The critical coupling of a confined well in two dimensions

(a) A particle in two dimensions is kept in r < 1, with ψ = 0 at r = 1. It has H = p² − λv, with ħ = 1 and v = 1/r − 1. Enclose the coupling λ₁ above which it has a negative level.
(b) Enclose the coupling λ₁ above which it has a negative level with angular momentum ℓ = 1. The rest is as in (a).

Bounds are rounded outwards (lower ones down, upper ones up), and β is rounded up. Gaps and percentages come from the rounded numbers as printed.

(a) The lowest state f is radial. Here ∇²f = f″ + f′/r, with weight r. The wall sets f(1) = 0. Let G invert f ↦ −∇²f; here Grⁿ = (1 − rⁿ⁺²)/((n + 2)²). Then 1/λ₁ is the top eigenvalue of the positive Birman–Schwinger operator K = Gv. The trace of K is (Gv)(0) = 1 − 1/4 = 3/4, so λ₁ ≥ 4/3 > 1.33333.

For f > 0 and g = Kf, −∇²g = vf, so Barta's inequality and the Rayleigh quotient of g give inf f/g ≤ λ₁ ≤ ∫vfg/∫vg². Integrals use ∫rⁿ = 1/(n + 2) with the weight.

With f = 1, vf = 1/r − 1 and g = (1/4)h, where h = 3 − 4r + r².
  (3 − r)(1 − r)(f/g − 4/3) = 16r/3 − 4r²/3 = r(16/3 − 4r/3) ≥ 0
  ∫vfh = 3 − 7/2 + 5/3 − 1/4 = 11/12
  ∫vh² = 9 − 33/2 + 46/3 − 15/2 + 9/5 − 1/6 = 59/30
So λ₁ ≥ 4/3 > 1.33333 and λ₁ ≤ 4·(11/12)/(59/30) = 110/59 < 1.86441.

With f = 3 − 4r + r², vf = 3/r − 7 + 5r − r² and g = (1/144)h, where h = 251 − 432r + 252r² − 80r³ + 9r⁴.
  (251 − 181r + 71r² − 9r³)(f/g − 43/25) = 7/25 + 4183r/25 − 3053r²/25 + 387r³/25 = r(1 − r)(2666/25 − 387r/25) + 1517r/25 + 7/25 ≥ 0
  ∫vfh = 753 − 3053/2 + 5035/3 − 4415/4 + 2279/5 − 715/6 + 125/7 − 9/8 = 129737/840
  ∫vh² = 63001 − 279865/2 + 176664 − 142754 + 79006 − 30873 + 59032/7 − 1547 + 169 − 81/10 = 425549/35
So λ₁ ≥ 43/25 = 1.72 and λ₁ ≤ 144·(129737/840)/(425549/35) < 1.82922.

By the trace, K's other eigenvalues are at most 3/4 − 425549/778422 ≤ 0.21 = β. This f has ∫vf² = 9 − 33/2 + 46/3 − 15/2 + 9/5 − 1/6 = 59/30, and Temple's inequality for K gives λ₁ ≥ (∫vfg − β∫vf²)/(∫vg² − β∫vfg) = (129737/120960 − 0.21·(59/30))/(425549/725760 − 0.21·(129737/120960)) > 1.82647.

So 1.82647 ≤ λ₁ ≤ 1.82922, a gap of 0.15% of λ₁ itself. Numerically (uncertified) λ₁ ≈ 1.828397. On the same scale the lower bounds 1.33333, 1.33333, 1.72000 and 1.82647 miss it by 27%, 27%, 5.9% and 0.11%, and the upper bounds 1.86441 and 1.82922 by 2.0% and 0.045%.

(b) Writing ψ = re^(iθ)f(r) makes f a radial function in 4 dimensions, with ∇²f = f″ + 3f′/r and weight r³. Let G invert f ↦ −∇²f; here Grⁿ = (1 − rⁿ⁺²)/((n + 2)(n + 4)). The trace of K is (Gv)(0) = 1/3 − 1/8 = 5/24, so λ₁ ≥ 24/5 = 4.8.

Integrals use ∫rⁿ = 1/(n + 4) with the weight.

With f = 1, vf = 1/r − 1 and g = (1/24)h, where h = 5 − 8r + 3r².
  (1 − r)(5 − 3r)(f/g − 24/5) = 192r/5 − 72r²/5 = r(192/5 − 72r/5) ≥ 0
  ∫vfh = 5/3 − 13/4 + 11/5 − 1/2 = 7/60
  ∫vh² = 25/3 − 105/4 + 174/5 − 71/3 + 57/7 − 9/8 = 197/840
So λ₁ ≥ 24/5 = 4.8 and λ₁ ≤ 24·(7/60)/(197/840) = 2352/197 < 11.94.

With f = 5 − 8r + 3r², vf = 5/r − 13 + 11r − 3r² and g = (1/120)h, where h = 78 − 200r + 195r² − 88r³ + 15r⁴.
  (78 − 122r + 73r² − 15r³)(f/g − 23/3) = 2 + 1726r/3 − 1679r²/3 + 115r³ = r(1 − r)(1334/3 − 115r) + 392r/3 + 2 ≥ 0
  ∫vfh = 130 − 1007/2 + 4433/5 − 1803/2 + 3964/7 − 437/2 + 143/3 − 9/2 = 268/105
  ∫vh² = 2028 − 9321 + 20324 − 81074/3 + 23899 − 115885/8 + 53914/9 − 8117/5 + 2865/11 − 75/4 = 112691/3960
So λ₁ ≥ 23/3 > 7.66 and λ₁ ≤ 120·(268/105)/(112691/3960) < 10.77.

So 7.66 ≤ λ₁ ≤ 10.77, a gap of 29% of λ₁ itself. Numerically (uncertified) λ₁ ≈ 10.625. On the same scale the lower bounds 4.80, 4.80 and 7.66 miss it by 55%, 55% and 28%, and the upper bounds 11.94 and 10.77 by 12% and 1.4%.